Where Temple's bound loses for ¹Σ⁺, ³Σ⁺ and ³Π in LiH₄⁵⁺ (line, R = 1.5 bohr)

Two electrons move in the continuum around fixed nuclei: Li, H(1), H(2), H(3) and H(4) lie on a line in that order, with spacing R, where R = 1.5. In atomic units Ĥ = h₁ + h₂ + 1/r₁₂, with h = −∇²/2 − 3/r_Li − 1/r_H(1) − 1/r_H(2) − 1/r_H(3) − 1/r_H(4). Energies omit the nuclear repulsion, 3·1/1.5 + 3/1.5 + 2·1/3 + 3/3 + 1/4.5 + 3/4.5 + 3/6 ≈ 7.056. The point group is C∞v, of whose rotations about the z axis only multiples of 45° are used to sort the states. In each of the sectors ¹Σ⁺ (totally symmetric), ³Σ⁺ and ³Π (transforming like x), the levels are E₀ ≤ E₁ ≤ …, with each multiplet counted once. How is a trial function's residual spread over kinetic energy, and what does weighting it gain?

Bounds are rounded outwards (lower ones and ρ down, upper ones up), and gaps and percentages come from the printed numbers. Gaps, w and w·m are rounded up, and shares of ‖r‖² down.

Certified lower bounds on the levels of h include −5.906 (1σ), −3.383 (2σ), −2.848 (3σ), −2.437 (1π), −2.325 (4σ), −1.937 (2π) and −1.559 (3π). Their sums bound the levels of Ĥ, as the repulsion is positive. Bazley's projection, 1/r₁₂ ≥ (Q r₁₂ Q)⁻¹ with Q spanned by the pairs of 30 orbitals, restores part of it:

sector | some low configurations without repulsion | Bazley's E₀ ≥ | Bazley's E₁ ≥
¹Σ⁺ | (1σ)² −11.812, 1σ 2σ −9.289, 1σ 3σ −8.754 | −10.264 | −8.767
³Σ⁺ | 1σ 2σ −9.289, 1σ 3σ −8.754, 1σ 4σ −8.231 | −8.797 | −8.388
³Π | 1σ 1π −8.343, 1σ 2π −7.843, 1σ 3π −7.465 | −7.753 | −7.467

For a normalized ψ of K symmetrized correlated Gaussians, λ = ⟨Ĥ⟩ is an upper bound and r = (Ĥ − λ)ψ is the residual. If λ < ρ ≤ E₁, then (Ĥ − E₀)(Ĥ − ρ) ≥ 0, which gives Temple's E₀ ≥ λ − ‖r‖²/(ρ − λ). Even with half its kinetic energy, h is certified to stay above −12.9. So with T the electrons' kinetic energy and any s > 0, Ĥ + c ≥ (T + s)/2 for c = 25.8 + s/2. Dividing the product by Ĥ + c discounts the residual's short wavelengths, and gives the weighted bound E₀ ≥ λ − μ(ρ + c)/(ρ − λ) for a certified μ ≥ 2⟨r|(T + s)⁻¹|r⟩. Both norms are rounded up far enough to cover the rounding of λ.

Both norms come from m(t) = ⟨r|exp(−tT)|r⟩, in which kinetic energies above about 1/t are damped: ‖r‖² = m(0), and μ must be at least 2∫exp(−st)m(t)dt over t > 0. That integrand is convex, so trapezoids overestimate it, and any μ ≥ Σ w·m will do. The weight w is exp(−st) times the lengths of the intervals beside t, with 2/s for the unbounded one. Each sector's first table has m for several bases, and that sum for the largest, all rounded up. Its second compares some smaller bases' gaps with their error, estimated by the height δ of their λ above the best one.

¹Σ⁺ has ρ = −8.767, s = 5 and c = 28.3:

t | m, K = 16 | m, K = 64 | m, K = 256 | w | w·m
0 | 6.29 | 1.20 | 0.298 | 2.00×10⁻⁷ | 5.96×10⁻⁸
2×10⁻⁷ | not computed | not computed | 0.0355 | 1.00×10⁻⁶ | 3.55×10⁻⁸
1×10⁻⁶ | not computed | not computed | 0.00496 | 4.80×10⁻⁶ | 2.39×10⁻⁸
5×10⁻⁶ | not computed | 0.125 | 0.000779 | 1.90×10⁻⁵ | 1.49×10⁻⁸
2×10⁻⁵ | not computed | 0.0485 | 0.000269 | 9.50×10⁻⁵ | 2.56×10⁻⁸
0.0001 | 1.06 | 0.0162 | 9.06×10⁻⁵ | 0.000480 | 4.35×10⁻⁸
0.0005 | 0.404 | 0.00450 | 3.07×10⁻⁵ | 0.00190 | 5.84×10⁻⁸
0.002 | 0.158 | 0.00139 | 1.13×10⁻⁵ | 0.00941 | 1.07×10⁻⁷
0.01 | 0.0331 | 0.000354 | 2.90×10⁻⁶ | 0.0457 | 1.33×10⁻⁷
0.05 | 0.00620 | 6.27×10⁻⁵ | 4.64×10⁻⁷ | 0.148 | 6.87×10⁻⁸
0.2 | 0.00122 | 9.16×10⁻⁶ | 6.00×10⁻⁸ | 0.203 | 1.22×10⁻⁸

The sum is at most 5.83×10⁻⁷. With μ = 5.83×10⁻⁷ and λ = −10.10802626 the gap is 5.83×10⁻⁷·19.533/1.34102626 ≤ 0.00000850, against Temple's 0.298/1.34102626 ≤ 0.223. So E₀ ∈ [−10.10803476, −10.10802626].

K | λ | δ | ‖r‖² | μ | Temple gap/δ | weighted gap/δ
1 | −9.317 | 0.791 | 39.8 | 1.35 | 91 | 61
2 | −9.897 | 0.211 | 35.6 | 0.406 | 149 | 33
4 | −10.047 | 0.0610 | 23.0 | 0.118 | 295 | 30
8 | −10.093 | 0.0150 | 13.3 | 0.0304 | 669 | 30
16 | −10.1053 | 0.00273 | 6.29 | 0.00608 | 1722 | 33

³Σ⁺ has ρ = −8.388, s = 5 and c = 28.3:

t | m, K = 16 | m, K = 64 | m, K = 256 | w | w·m
0 | 9.03 | 2.19 | 0.419 | 1.00×10⁻⁶ | 4.19×10⁻⁷
1×10⁻⁶ | not computed | not computed | 0.0615 | 5.00×10⁻⁶ | 3.08×10⁻⁷
5×10⁻⁶ | not computed | not computed | 0.0197 | 1.90×10⁻⁵ | 3.75×10⁻⁷
2×10⁻⁵ | not computed | 0.493 | 0.00762 | 9.50×10⁻⁵ | 7.24×10⁻⁷
0.0001 | not computed | 0.207 | 0.00223 | 0.000480 | 1.08×10⁻⁶
0.0005 | 1.69 | 0.0732 | 0.000622 | 0.00190 | 1.19×10⁻⁶
0.002 | 0.735 | 0.0246 | 0.000215 | 0.00941 | 2.03×10⁻⁶
0.01 | 0.239 | 0.00624 | 5.58×10⁻⁵ | 0.0457 | 2.56×10⁻⁶
0.05 | 0.0479 | 0.00118 | 1.05×10⁻⁵ | 0.148 | 1.56×10⁻⁶
0.2 | 0.00816 | 0.000207 | 1.41×10⁻⁶ | 0.203 | 2.87×10⁻⁷

The sum is at most 1.06×10⁻⁵. With μ = 1.06×10⁻⁵ and λ = −8.786717 the gap is 1.06×10⁻⁵·19.912/0.398717 ≤ 0.000530, against Temple's 0.419/0.398717 ≤ 1.06. So E₀ ∈ [−8.787247, −8.786717].

K | λ | δ | ‖r‖² | μ | Temple gap/δ | weighted gap/δ
2 | −8.476 | 0.311 | 24.1 | 0.379 | 881 | 276
4 | −8.634 | 0.153 | 17.0 | 0.162 | 452 | 86
8 | −8.731 | 0.0557 | 13.4 | 0.0824 | 701 | 86
16 | −8.767 | 0.0197 | 9.03 | 0.0345 | 1209 | 92

³Π has ρ = −7.467, s = 10 and c = 30.8 (its Gaussians also reach ³Φ, which Bazley's bound puts above −7.076):

t | m, K = 16 | m, K = 64 | m, K = 256 | w | w·m
0 | 6.60 | 1.63 | 0.445 | 5.00×10⁻⁶ | 2.23×10⁻⁶
5×10⁻⁶ | not computed | not computed | 0.0293 | 2.00×10⁻⁵ | 5.86×10⁻⁷
2×10⁻⁵ | not computed | 0.216 | 0.0105 | 9.50×10⁻⁵ | 9.98×10⁻⁷
0.0001 | 2.16 | 0.0724 | 0.00322 | 0.000480 | 1.55×10⁻⁶
0.0005 | 0.753 | 0.0230 | 0.000998 | 0.00190 | 1.90×10⁻⁶
0.002 | 0.289 | 0.00883 | 0.000386 | 0.00932 | 3.60×10⁻⁶
0.01 | 0.0774 | 0.00279 | 0.000123 | 0.0435 | 5.36×10⁻⁶
0.05 | 0.0208 | 0.000609 | 3.00×10⁻⁵ | 0.116 | 3.48×10⁻⁶
0.2 | 0.00423 | 9.67×10⁻⁵ | 4.90×10⁻⁶ | 0.0474 | 2.33×10⁻⁷

The sum is at most 2.00×10⁻⁵. With μ = 2.00×10⁻⁵ and λ = −7.73878 the gap is 2.00×10⁻⁵·23.333/0.27178 ≤ 0.00172, against Temple's 0.445/0.27178 ≤ 1.64. So E₀ ∈ [−7.74050, −7.73878].

K | λ | δ | ‖r‖² | μ | Temple gap/δ | weighted gap/δ
2 | −7.514 | 0.225 | 23.0 | 0.276 | 2175 | 609
4 | −7.651 | 0.0878 | 16.5 | 0.0891 | 1021 | 129
8 | −7.707 | 0.0318 | 9.85 | 0.0343 | 1291 | 105

At most 2.72 m(t) of ‖r‖² can lie at kinetic energies T < 1/t, so the rest lies higher. That share is shown for the largest basis, using a lower bound on its ‖r‖². The table also gives the factors by which the error and the two norms fall as K grows, and the enclosure's width relative to the ionization energy (the ion's ground energy, from a separate trial function, less this level's upper bound: −5.903 + 10.108 = 4.205 for ¹Σ⁺, −5.903 + 8.786 = 2.883 for ³Σ⁺, −5.903 + 7.738 = 1.835 for ³Π).

sector | share of ‖r‖² | K | δ falls by | μ by | ‖r‖² by | width | seconds for the largest basis
¹Σ⁺ | 1 − 2.72·0.00496/0.296 ≥ 95% at T > 1000000 | 4 → 16 | 22 | 19 | 3.7 | 0.00020% | 39
³Σ⁺ | 1 − 2.72·0.0197/0.418 ≥ 87% at T > 200000 | 4 → 16 | 7.8 | 4.7 | 1.9 | 0.018% | 35
³Π | 1 − 2.72·0.0293/0.444 ≥ 82% at T > 200000 | 2 → 8 | 7.1 | 8.0 | 2.3 | 0.094% | 63